A two-dimensional donor in a magnetic field, with a flux line: moment bounds

In effective atomic units H = ½(p + A)² − 1/r in the continuum plane, with A_φ = r + 0.25/r and no spin. Enclose E, the lowest level that goes as e^(imφ) with m = 0 and vanishes at the origin.

Bounds are rounded outwards (lower ones down, upper ones up). Gaps and percentages come from the printed numbers.

The radial potential is 0.03125/r² − 1/r + 0.25 + ½r². Without the charge, the lowest radial function is g = r^(1/4) exp(−½r²), at 1.5. Write E = 1.5 − b. Then b > 0, and dropping the r² term gives b ≤ 77/36.

The true radial function ψ is positive, so μⱼ = ∫rʲgψ dr are moments of a positive measure. Testing the equation against rʲg gives (b + j)μⱼ₊₁ = μⱼ + ½j(j + 1/2)μⱼ₋₁. From μ₀ = 1,
  μ₁ = 1/b
  μ₂ = (μ₁ + (3/4)μ₀)/(b + 1) = (4 + 3b)/[4b(1 + b)]
  μ₃ = (μ₂ + (5/2)μ₁)/(b + 2) = (14 + 13b)/[4b(1 + b)(2 + b)]
  μ₄ = (μ₃ + (21/4)μ₂)/(b + 3) = (224 + 262b + 63b²)/[16b(1 + b)(2 + b)(3 + b)]
  μ₅ = (μ₄ + 9μ₃)/(b + 4) = (1736 + 2170b + 531b²)/[16b(1 + b)(2 + b)(3 + b)(4 + b)]
  μ₆ = (μ₅ + (55/4)μ₄)/(b + 5) = (56224 + 78640b + 30394b² + 3465b³)/[64b(1 + b)(2 + b)(3 + b)(4 + b)(5 + b)]

So every Hankel determinant of the moments is positive. Each is cleared of positive factors here, and solved within the interval left so far.
  μ₀μ₂ − μ₁²: −4 + 3b² > 0, so b ≥ 1.1547.
  μ₁μ₃ − μ₂²: 24 + 44b + 10b² − 9b³ > 0, which gains nothing at this precision.
  3×3, from μ₀ to μ₄: 64 − 224b − 960b² − 792b³ + 144b⁴ + 346b⁵ + 81b⁶ > 0, so b ≥ 1.6068.
  3×3, from μ₁ to μ₅: 27776 + 120960b + 190816b² + 116112b³ − 6840b⁴ − 39028b⁵ − 15596b⁶ − 1917b⁷ > 0, so b ≤ 1.8317.
  4×4, from μ₀ to μ₆: 13389824 + 68128768b + 130229248b² + 90168320b³ − 52041216b⁴ − 137100544b⁵ − 90338752b⁶ − 9683776b⁷ + 20096928b⁸ + 13017168b⁹ + 3679044b¹⁰ + 514932b¹¹ + 28917b¹² > 0, so b ≥ 1.7209.

To illustrate, take b a little off the final result. At b = 1.72, μ₁ to μ₆ are 0.5813953, 0.4894836, 0.5223043, 0.6551045, 0.9363362 and 1.479765, and the matrix from μ₀ has pivots 1.00, 0.151, 0.0424 and −0.0015. At b = 1.76, μ₁ to μ₇ are 0.568182, 0.477602, 0.504802, 0.632818, 0.898618, 1.42010 and 2.44113, and the matrix from μ₁ has pivots 0.568, 0.103, 0.0295 and −0.038. So both are excluded.

Exact root isolation continues this, with abs(b) taken at the last upper bound:
last moment | degree in b | b ≥ | b ≤ | gap/abs(b) | seconds
μ₂ | 2 | 1.15 | 2.14 | 0.57 | <0.001
μ₃ | 3 | 1.15 | 2.14 | 0.57 | <0.001
μ₄ | 6 | 1.60 | 2.14 | 0.31 | 0.003
μ₅ | 7 | 1.60 | 1.84 | 0.14 | 0.003
μ₆ | 12 | 1.72 | 1.84 | 0.069 | 0.005
μ₇ | 14 | 1.720 | 1.748 | 0.016 | 0.007
μ₈ | 20 | 1.736 | 1.748 | 0.0069 | 0.01
μ₉ | 22 | 1.7369 | 1.7397 | 0.0016 | 0.02
μ₁₀ | 30 | 1.73868 | 1.73964 | 5.5e-4 | 0.03
μ₁₁ | 33 | 1.73868 | 1.73894 | 1.5e-4 | 0.05
μ₁₂ | 42 | 1.738852 | 1.738936 | 4.8e-5 | 0.1
μ₁₃ | 45 | 1.738852 | 1.738875 | 1.3e-5 | 0.1
μ₁₄ | 56 | 1.7388675 | 1.7388746 | 4.1e-6 | 0.2
So −0.2388746 ≤ E ≤ −0.2388675. First-order theory gives b ≈ Γ(3/4)/Γ(5/4) ≈ 1.352, which understates the binding by 22%.